Free energy of the Ising model with couplings of both signs on the prismatic pentagonal lattice with two types of bond

The infinite prismatic pentagonal lattice has sites A, B and C in each cell (x,y). With a bare letter meaning cell 0, the bonds of type 1 are the translates of A–C(0,−1), B–C and C–C(1,0); those of type 2 are the translates of A–B and A–B(−1,0). Each site has a spin + or −, and δᵢⱼ is 1 for equal spins and 0 otherwise. The Boltzmann weight has a factor 2^δᵢⱼ for each bond of type 1 and (1/2)^δᵢⱼ for each bond of type 2. Up to a shift of the energy's zero, that is H = −ΣJσᵢσⱼ with βJ₁ = 0.347 and βJ₂ = −0.347. Z sums these weights on a box of N sites with free boundaries. Bound p = lim (ln Z)/N, which is −βf per site.

Bounds are rounded outwards (lower ones down, upper ones up). Gaps and percentages come from the printed numbers.

Label sublattices by y mod 2, and give the states +, − independent probabilities (2/9, 7/9) on A₀ and B₁; (7/9, 2/9) on A₁ and B₀; (6/7, 1/7) on C₀; (1/7, 6/7) on C₁. By Gibbs–Bogoliubov, p is at least any state's entropy plus its mean log weight, here 0.48984 + 0.71731 ln 2 + 0.23045 ln(1/2), so p ≥ 0.8273.

Order the sites by y, then x, then letter, and write the weight as a product of one factor W per site, which depends on that site and on a few earlier ones, its shield. Summing over the last site turns its W into a number R(shield), and so on backwards, so each site multiplies Z by between min R and max R. Moving a positive factor from some sites in one W to their translates in another leaves p unchanged, and can make R more even. Each site is numbered 0, and its shield 1, 2, … is the first k of its list, but always includes those before the semicolon, with which it interacts.
A: B(−1,0), C(0,−1); C(−1,0), C(1,−1), C(2,−1), C(3,−1), C(4,−1), C(−2,0), C(5,−1), C(−3,0), C(6,−1)
B: A; C(−1,0), C(1,−1), C(2,−1), C(3,−1), C(4,−1), C(−2,0), C(5,−1), C(−3,0), C(6,−1), C(−4,0)
C: B, C(−1,0); C(2,−1), C(1,−1), C(3,−1), C(4,−1), C(−2,0), C(5,−1), C(−3,0), C(6,−1), C(−4,0)
Shield states are listed up to reversing all spins.

With nothing moved, only the sites that interact with site 0 matter.
A: W = 2^(−δ₀₁ + δ₀₂), so R(++) = 2, R(+−) = 1/2 + 2 = 5/2.
B: W = (1/2)^δ₀₁, and R = 1/2 + 1 = 3/2 always.
C: W = 2^(δ₀₁ + δ₀₂), so R(++) = 4 + 1 = 5, R(+−) = 2×2 = 4.
Hence 2 × 3/2 × 4 ≤ e^(3p) ≤ 5/2 × 3/2 × 5, and 0.828 ≤ p ≤ 0.978.

At k = 2, move factors from 1,2 of C to 0,2 of B.
A: W = 2^(−δ₀₁ + δ₀₂), so R(++) = 2, R(+−) = 1/2 + 2 = 5/2.
B: W = (1/2)^δ₀₁ · (5/4)^δ₀₂, so R(++) = 5/8 + 1 = 13/8, R(+−) = 1/2 + 5/4 = 7/4.
C: W = 2^(δ₀₁ + δ₀₂) · (4/5)^δ₁₂, and R = 16/5 + 4/5 = 4 always.
Hence 2 × 13/8 × 4 ≤ e^(3p) ≤ 5/2 × 7/4 × 4, and 0.854 ≤ p ≤ 0.955.

At k = 3, move factors from 1,2 of A to 0,3 of B; 1,3 of A to 1,0 of C; 1,2 of B to 0,3 of A and 1,2 of C to 0,2 of B.
A: W = 2^(−δ₀₁ + δ₀₂) · (5/4)^δ₁₂ · (55/56)^δ₁₃ · (18/19)^δ₀₃, so R(+++) = 1.163 + 1.228 = 2.391, R(++−) = 1.250 + 1.184 = 2.434, R(+−+) = 0.4652 + 1.9643 ≈ 2.430, R(+−−) = 0.500 + 1.895 = 2.395.
B: W = (1/2)^δ₀₁ · (4/5)^(−δ₀₂ + δ₀₃) · (19/18)^δ₁₂, so R(+++) = 19/36 + 19/18 = 19/12, R(++−) = 95/144 + 38/45 = 361/240, R(+−+) = 2/5 + 5/4 = 33/20, R(+−−) = 1/2 + 1 = 3/2.
C: W = 2^(δ₀₁ + δ₀₂) · (56/55)^δ₀₁ · (4/5)^δ₁₂, so R(+++) = R(++−) = 896/275 + 4/5 = 1116/275, R(+−+) = R(+−−) = 112/55 + 2 = 222/55.
Hence, rounding outwards, 2.390 × 3/2 × 222/55 ≤ e^(3p) ≤ 2.435 × 33/20 × 1116/275, and 0.890 ≤ p ≤ 0.931.

At k = 4, move factors from 1,2 of A to 0,3 of B; 1,4 of A to 0,4 of B; 1,3 of A to 1,0 of C; 2,4 of A to 2,0 of C; 1,2 of B to 0,3 of A; 1,3 of B to 0,4 of A and 1,2 of C to 0,2 of B.
A: W = 2^(−δ₀₁ + δ₀₂) · (5/4)^δ₁₂ · (48/47)^δ₁₄ · (41/42)^(δ₁₃ + δ₂₄) · (12/13)^δ₀₃ · (27/25)^δ₀₄, so R(++++) = 1.2128 + 1.2165 ≈ 2.429, R(+++−) = 2.444, R(++−+) = 2.496, R(++−−) = 2.496, R(+−++) = 2.491, R(+−+−) = 0.440 + 2.058 = 2.498, R(+−−+) = 2.437, R(+−−−) = 2.434.
B: W = (1/2)^δ₀₁ · (4/5)^δ₀₃ · (47/48)^δ₀₄ · (13/12)^δ₁₂ · (25/27)^δ₁₃ · (19/15)^δ₀₂, so R(++++) = 1.501, R(+++−) = 0.508 + 0.982 = 1.490, R(++−+) = 0.67182 + 0.86667 ≈ 1.538, R(++−−) = 1.535, R(+−++) = 1.535, R(+−+−) = 1.519, R(+−−+) = 1.503, R(+−−−) = 1.492.
C: W = 2^(δ₀₁ + δ₀₂) · (42/41)^(δ₀₁ + δ₀₂) · (15/19)^δ₁₂, so R(+−++) = R(+−+−) = R(+−−+) = R(+−−−) = 2×2.049 = 4.098, and otherwise R = 4.103.
Hence, rounding outwards, 2.429 × 1.490 × 4.097 ≤ e^(3p) ≤ 2.499 × 1.539 × 4.104, and 0.898 ≤ p ≤ 0.920.

Next, arbitrary moved factors are optimized for each side separately, the lower one by a local search. The upper bound is then the Markov entropy decomposition, which replaces the entropy per site by that of a site given its shield. Gaps are relative to Δ = p − 0.8087, the gain over uniformly random states, which is 0.101 at the midpoint of the best bounds.
k | shield states | p ≥ | p ≤ | gap/Δ | time
1 | 5 | 0.828 | 0.978 | 149% | 0.08 s
2 | 6 | 0.854 | 0.955 | 100% | 0.09 s
3 | 12 | 0.892 | 0.925 | 33% | 0.1 s
4 | 24 | 0.9072 | 0.9124 | 5.1% | 0.1 s
5 | 48 | 0.9088 | 0.9109 | 2.1% | 0.1 s
7 | 192 | 0.90951 | 0.91023 | 0.71% | 0.2 s
9 | 768 | 0.90973 | 0.91001 | 0.28% | 0.9 s
11 | 3,072 | 0.909820 | 0.909921 | 0.10% | 24 s

Adding C(1,−1) for A, C(2,−1) for B and C(1,−1) for C at k = 4 divides the gap by 6.3, while adding C(−1,0) for B at k = 2 removes 33% of it. The Bethe approximation, 0.9068, lies 3.0% of Δ below the best lower bound. At k = 7, the upper bound is 0.978 with nothing moved, no better with one-site factors, 0.91031 with pairs, no better with triples and 0.91023 with four-site factors, as with all factors.

The local distribution that attains the k = 11 upper bound has, uncertified, ⟨δᵢⱼ⟩ = 0.680 on type 1 and ⟨δᵢⱼ⟩ = 0.320 on type 2, against 0.717 and 0.346 in the product state. With the weight (1/2)^(δᵢⱼ) changed to w^(δᵢⱼ), w = 10/21 gives p ≤ 0.899694 and w = 21/40 gives p ≤ 0.920528. As p is convex in ln w, with slope (2/3)⟨δᵢⱼ⟩ on type 2, chords to p ≥ 0.909820 prove 0.311 ≤ ⟨δᵢⱼ⟩ ≤ 0.330, averaged over bonds of type 2.